Squares of differential operators for a quartic dispersion

(a) On the line, with p = −i d/dx, let H = p⁴ − (1/2)p² + (1/2)x⁴ + 4x². Enclose E₀, the infimum of ⟨H⟩.
(b) As in (a), with H = p⁴ − p² + (1/2)x⁴ + 4x².
(c) As in (a), with H = p⁴ − 3p² + (1/2)x⁴ + 4x².

Bounds are rounded outwards (lower ones down, upper ones up). Gaps and percentages come from the rounded numbers as printed.

(a) H is real, so take ψ real. Products are reduced by parts: ∫fψψ′ = −½∫f′ψ², ∫fψ′ψ″ = −½∫f′ψ′² and ∫fψψ″ = ∫(½f″ψ² − fψ′²).

The squares
  ‖ψ″ + (4/5)ψ‖² = ⟨p⁴ − (8/5)p² + 16/25⟩
  (1/2)‖x²ψ − (2/5)ψ‖² = ⟨(1/2)x⁴ − (2/5)x² + 2/25⟩
  (11/10)‖ψ′ + 2xψ‖² = ⟨(11/10)p² + (22/5)x² − 11/5⟩
add up to ⟨H − 37/25⟩, so E₀ ≥ 37/25 = 1.48.

Mixing xψ′ into the squares does better:
  ‖ψ″ + (7/10)x²ψ + (7/6)xψ′ + (31/30)ψ‖² = ⟨p⁴ − (7/180)px²p − (97/30)p² + (49/100)x⁴ − (301/300)x² + 284/225⟩
  (1/100)‖x²ψ + (5/3)xψ′ + ψ‖² = ⟨(1/36)px²p + (1/100)x⁴ − (3/100)x² − 1/150⟩
  (1/90)‖xψ′ + ψ‖² = ⟨(1/90)px²p⟩
  (41/15)‖ψ′ + (111/82)xψ‖² = ⟨(41/15)p² + (4107/820)x² − 37/10⟩
  (61/2460)‖xψ‖² = ⟨(61/2460)x²⟩
These add up to ⟨H − 22/9⟩, so E₀ ≥ 22/9 > 2.444.

The state e^(−2x²/3) has ⟨p⁴⟩ = 4/3, ⟨p²⟩ = 2/3, ⟨x⁴⟩ = 27/64 and ⟨x²⟩ = 3/8, so E₀ ≤ 4/3 − 1/3 + 27/128 + 3/2 = 347/128 < 2.711.

The state (1 − x²/5)e^(−2x²/5) has ⟨p⁴⟩ = 524/425, ⟨p²⟩ = 58/85, ⟨x⁴⟩ = 475/1088 and ⟨x²⟩ = 155/408, so E₀ ≤ 524/425 − 29/85 + 475/2176 + 155/102 < 2.630.

So 2.444 ≤ E₀ ≤ 2.630, a gap of 7.0% of the height above the least value of H's Weyl symbol (2.67). Numerically (uncertified) E₀ ≈ 2.6068. On the same scale the lower bounds 1.480 and 2.444 miss it by 42% and 6.1%, and the upper bounds 2.711 and 2.630 by 3.9% and 0.87%.

(b) The squares
  ‖ψ″ + ψ‖² = ⟨p⁴ − 2p² + 1⟩
  (1/2)‖x²ψ‖² = ⟨(1/2)x⁴⟩
  ‖ψ′ + 2xψ‖² = ⟨p² + 4x² − 2⟩
add up to ⟨H − 1⟩, so E₀ ≥ 1.

Mixing xψ′ into the squares does better:
  ‖ψ″ + (7/10)x²ψ + (47/40)xψ′ + (11/10)ψ‖² = ⟨p⁴ − (31/1600)px²p − (27/8)p² + (49/100)x⁴ − (371/400)x² + 527/400⟩
  (1/100)‖x²ψ + (1/4)xψ′ − 2ψ‖² = ⟨(1/1600)px²p + (1/100)x⁴ − (19/400)x² + 9/200⟩
  (3/160)‖xψ′ + (2/3)ψ‖² = ⟨(3/160)px²p − 1/240⟩
  (19/8)‖ψ′ + (137/95)xψ‖² = ⟨(19/8)p² + (18769/3800)x² − 137/40⟩
  (17/475)‖xψ‖² = ⟨(17/475)x²⟩
These add up to ⟨H − 31/15⟩, so E₀ ≥ 31/15 > 2.066.

The state e^(−3x²/4) has ⟨p⁴⟩ = 27/16, ⟨p²⟩ = 3/4, ⟨x⁴⟩ = 1/3 and ⟨x²⟩ = 1/3, so E₀ ≤ 27/16 − 3/4 + 1/6 + 4/3 = 39/16 < 2.438.

The state (1 − x²/5)e^(−2x²/5) has ⟨p⁴⟩ = 524/425, ⟨p²⟩ = 58/85, ⟨x⁴⟩ = 475/1088 and ⟨x²⟩ = 155/408, so E₀ ≤ 524/425 − 58/85 + 475/2176 + 155/102 < 2.289.

So 2.066 ≤ E₀ ≤ 2.289, a gap of 8.8% of the height above the least value of H's Weyl symbol (2.52). Numerically (uncertified) E₀ ≈ 2.2688. On the same scale the lower bounds 1.000 and 2.066 miss it by 50% and 8.0%, and the upper bounds 2.438 and 2.289 by 6.7% and 0.80%.

(c) The squares
  ‖ψ″ + (5/3)ψ‖² = ⟨p⁴ − (10/3)p² + 25/9⟩
  (1/2)‖x²ψ − (1/3)ψ‖² = ⟨(1/2)x⁴ − (1/3)x² + 1/18⟩
  (1/3)‖ψ′ + (7/2)xψ‖² = ⟨(1/3)p² + (49/12)x² − 7/6⟩
  (1/4)‖xψ‖² = ⟨(1/4)x²⟩
add up to ⟨H + 5/3⟩, so E₀ ≥ −5/3 > −1.667.

Mixing xψ′ into the squares does better:
  ‖ψ″ + (7/10)x²ψ + (7/6)xψ′ + (22/15)ψ‖² = ⟨p⁴ − (7/180)px²p − (41/10)p² + (49/100)x⁴ − (119/300)x² + 46/25⟩
  (1/100)‖x²ψ + (5/3)xψ′ + (2/3)ψ‖² = ⟨(1/36)px²p + (1/100)x⁴ − (11/300)x² − 1/150⟩
  (1/90)‖xψ′ + ψ‖² = ⟨(1/90)px²p⟩
  (11/10)‖ψ′ + 2xψ‖² = ⟨(11/10)p² + (22/5)x² − 11/5⟩
  (1/30)‖xψ‖² = ⟨(1/30)x²⟩
These add up to ⟨H − 11/30⟩, so E₀ ≥ 11/30 > 0.366.

The state e^(−3x²/4) has ⟨p⁴⟩ = 27/16, ⟨p²⟩ = 3/4, ⟨x⁴⟩ = 1/3 and ⟨x²⟩ = 1/3, so E₀ ≤ 27/16 − 9/4 + 1/6 + 4/3 = 15/16 < 0.938.

The state (1 − x²/4)e^(−x²/2) has ⟨p⁴⟩ = 131/68, ⟨p²⟩ = 29/34, ⟨x⁴⟩ = 19/68 and ⟨x²⟩ = 31/102, so E₀ ≤ 131/68 − 87/34 + 19/136 + 62/51 = 295/408 < 0.724.

So 0.366 ≤ E₀ ≤ 0.724, a gap of 12% of the height above the least value of H's Weyl symbol (2.92). Numerically (uncertified) E₀ ≈ 0.6721. On the same scale the lower bounds −1.667 and 0.366 miss it by 80% and 10%, and the upper bounds 0.938 and 0.724 by 9.1% and 1.8%.